A sum of squares for six Majorana fermions with seven couplings

The γᵢ are Hermitian, with γᵢγⱼ + γⱼγᵢ = 2δᵢⱼ, and act on 8 states, of both fermion parities. A string is a Hermitian product such as iγ₁γ₂, and squares to 1. Enclose the lowest eigenvalue E₀ of
  (a) H = iγ₁γ₅ + 4γ₁γ₂γ₃γ₅ + γ₁γ₃γ₅γ₆ + γ₁γ₄γ₅γ₆ + 2γ₂γ₃γ₄γ₅ + γ₂γ₃γ₅γ₆ + γ₂γ₄γ₅γ₆
  (b) H = −2iγ₁γ₅ − γ₁γ₂γ₃γ₅ + 2γ₁γ₃γ₅γ₆ + γ₁γ₄γ₅γ₆ + γ₂γ₃γ₄γ₅ + 2γ₂γ₃γ₅γ₆ + γ₂γ₄γ₅γ₆

Bounds are rounded outwards (lower ones down, upper ones up). Unless stated otherwise, percentages come from the rounded numbers as printed.

(a) Giving each term its own lowest eigenvalue, E₀ ≥ −11. The aim is to write the energy as a constant plus squares A†A, whose means cannot be negative. Take
  A₁ = 2iγ₁γ₅ − 6γ₁γ₂γ₃γ₅ + 2γ₂γ₄γ₅γ₆ − γ₂γ₆ − γ₁γ₂γ₄γ₆ − 3γ₂γ₃γ₄γ₆
    A₁†A₁ = 55 + 24iγ₂γ₃ + 12iγ₁γ₂γ₃γ₄γ₅γ₆ + 24γ₁γ₃γ₄γ₆ + 12γ₁γ₃γ₅γ₆ + 12γ₃γ₄γ₅γ₆ + 36γ₁γ₄γ₅γ₆
  A₂ = 6γ₅ − iγ₁ − 4γ₁γ₂γ₃ − 2γ₂γ₃γ₄ + γ₂γ₃γ₆ + γ₂γ₄γ₆ − γ₂γ₅γ₆
    A₂†A₂ = 60 + 12iγ₁γ₅ + 48γ₁γ₂γ₃γ₅ + 24γ₂γ₃γ₄γ₅ + 12γ₂γ₃γ₅γ₆ + 12γ₂γ₄γ₅γ₆ − 8iγ₂γ₃ − 8γ₁γ₃γ₄γ₆ + 8γ₁γ₃γ₅γ₆ − 4γ₃γ₄γ₅γ₆
Let W = A₁†A₁ + 3A₂†A₂, and compare it with the energy term by term:
operator | coefficient in W | in 36H
iγ₁γ₅ | 3·12 = 36 | 36
γ₁γ₂γ₃γ₅ | 3·48 = 144 | 144
γ₁γ₃γ₅γ₆ | 12 + 3·8 = 36 | 36
γ₁γ₄γ₅γ₆ | 36 | 36
γ₂γ₃γ₄γ₅ | 3·24 = 72 | 72
γ₂γ₃γ₅γ₆ | 3·12 = 36 | 36
γ₂γ₄γ₅γ₆ | 3·12 = 36 | 36
iγ₂γ₃ | 24 + 3·(−8) = 0 | 0
iγ₁γ₂γ₃γ₄γ₅γ₆ | 12 | 0
γ₁γ₃γ₄γ₆ | 24 + 3·(−8) = 0 | 0
γ₃γ₄γ₅γ₆ | 12 + 3·(−4) = 0 | 0
1 | 55 + 3·60 = 235 | 0
So 36H = W − 235 − 12iγ₁γ₂γ₃γ₄γ₅γ₆. As ⟨W⟩ ≥ 0 and no string's mean exceeds 1 in size, E₀ ≥ (−235 − 12)/36 = −247/36 ≥ −6.8612.

For an upper bound, start from the state with iγ₂γ₃ = iγ₁γ₅ = −1, iγ₄γ₆ = 1. With c = cos θ and s = sin θ, U = exp(iθG/2) has U†PU = cP + i·sPG if P anticommutes with G. Apply U in turn for
  G = iγ₁γ₄, c₁ = 12/13, s₁ = 5/13
  G = γ₁γ₂γ₄γ₆, c₂ = 12/13, s₂ = −5/13
  G = iγ₃γ₄, c₃ = 24/25, s₃ = −7/25
Only products of the fixed strings have nonzero means in the starting state, so ⟨iγ₁γ₅⟩ = −c₁c₂ = −144/169, ⟨γ₁γ₂γ₃γ₅⟩ = −c₁c₃ = −288/325, ⟨γ₁γ₃γ₅γ₆⟩ = c₂s₃ = −84/325, ⟨γ₁γ₄γ₅γ₆⟩ = −c₂c₃ = −288/325, ⟨γ₂γ₃γ₄γ₅⟩ = −s₁ = −5/13, ⟨γ₂γ₃γ₅γ₆⟩ = −c₁s₂s₃ = −84/845, ⟨γ₂γ₄γ₅γ₆⟩ = c₁s₂c₃ = −288/845. This gives ⟨H⟩ = −144/169 + 4·(−288/325) − 84/325 − 288/325 + 2·(−5/13) − 84/845 − 288/845 = −2194/325 ≤ −6.7507.

Hence −6.8612 ≤ E₀ ≤ −6.7507, a gap of 1.6% of the trial energy's depth below the spectrum's mean (at 0). Numerically (uncertified) E₀ ≈ −6.7972, so the lower bound has 58% of the slack. Of the unrounded lower bound's slack in the ground state, in shares rounded to add up, the squares in turn hold 31%, 69%, and the leftover terms 0%.

(b) Term by term, E₀ ≥ −10. Take
  A₁ = 3γ₁γ₄γ₅γ₆ − 2γ₂γ₆ − 2γ₂γ₃γ₄γ₆
    A₁†A₁ = 17 + 12γ₁γ₂γ₄γ₅ − 12γ₁γ₂γ₃γ₅
  A₂ = 5γ₅ + 4iγ₁ − 2γ₂γ₃γ₄ + 2γ₂γ₃γ₆ + γ₂γ₄γ₆
    A₂†A₂ = 50 − 40iγ₁γ₅ + 20γ₂γ₃γ₄γ₅ + 20γ₂γ₃γ₅γ₆ + 10γ₂γ₄γ₅γ₆
  A₃ = 6γ₃ + 3γ₄ − 2γ₁γ₂γ₅ − 6γ₁γ₅γ₆ − 3γ₂γ₅γ₆
    A₃†A₃ = 94 − 24γ₁γ₂γ₃γ₅ + 72γ₁γ₃γ₅γ₆ + 36γ₂γ₃γ₅γ₆ − 12γ₁γ₂γ₄γ₅ + 36γ₁γ₄γ₅γ₆ + 18γ₂γ₄γ₅γ₆
Let W = 5A₁†A₁ + 9A₂†A₂ + 5A₃†A₃:
operator | in W | in 180H
iγ₁γ₅ | 9·(−40) = −360 | −360
γ₁γ₂γ₃γ₅ | 5·(−12) + 5·(−24) = −180 | −180
γ₁γ₃γ₅γ₆ | 5·72 = 360 | 360
γ₁γ₄γ₅γ₆ | 5·36 = 180 | 180
γ₂γ₃γ₄γ₅ | 9·20 = 180 | 180
γ₂γ₃γ₅γ₆ | 9·20 + 5·36 = 360 | 360
γ₂γ₄γ₅γ₆ | 9·10 + 5·18 = 180 | 180
γ₁γ₂γ₄γ₅ | 5·12 + 5·(−12) = 0 | 0
1 | 5·17 + 9·50 + 5·94 = 1005 | 0
So 180H = W − 1005. As ⟨W⟩ ≥ 0, E₀ ≥ −67/12 ≥ −5.5834.

For an upper bound, start from the uniform mixture with iγ₁γ₅ = 1, iγ₃γ₆ = −1. Apply U in turn for
  G = iγ₁γ₂, c₁ = 15/17, s₁ = 8/17
  G = iγ₃γ₄, c₂ = 15/17, s₂ = 8/17
  G = γ₁γ₂γ₃γ₄, c₃ = 15/17, s₃ = −8/17
  G = iγ₂γ₆, c₄ = 24/25, s₄ = 7/25
Then ⟨iγ₁γ₅⟩ = c₁c₃ = 225/289, ⟨γ₁γ₂γ₃γ₅⟩ = c₁c₂s₄ = 63/289, ⟨γ₁γ₃γ₅γ₆⟩ = −c₁c₂c₄ = −216/289, ⟨γ₁γ₄γ₅γ₆⟩ = −c₁s₂c₄ = −576/1445, ⟨γ₂γ₃γ₄γ₅⟩ = c₁s₃c₄ = −576/1445, ⟨γ₂γ₃γ₅γ₆⟩ = −s₁c₂ = −120/289, ⟨γ₂γ₄γ₅γ₆⟩ = −s₁s₂ = −64/289. This gives ⟨H⟩ = −2·(225/289) − 63/289 + 2·(−216/289) − 576/1445 − 576/1445 + 2·(−120/289) − 64/289 = −7397/1445 ≤ −5.1190.

Hence −5.5834 ≤ E₀ ≤ −5.1190, a gap of 9.1% of the trial energy's depth below the spectrum's mean (at 0). Numerically E₀ ≈ −5.5296, so the upper bound has 88% of the slack. The squares hold 61%, 26%, 13%.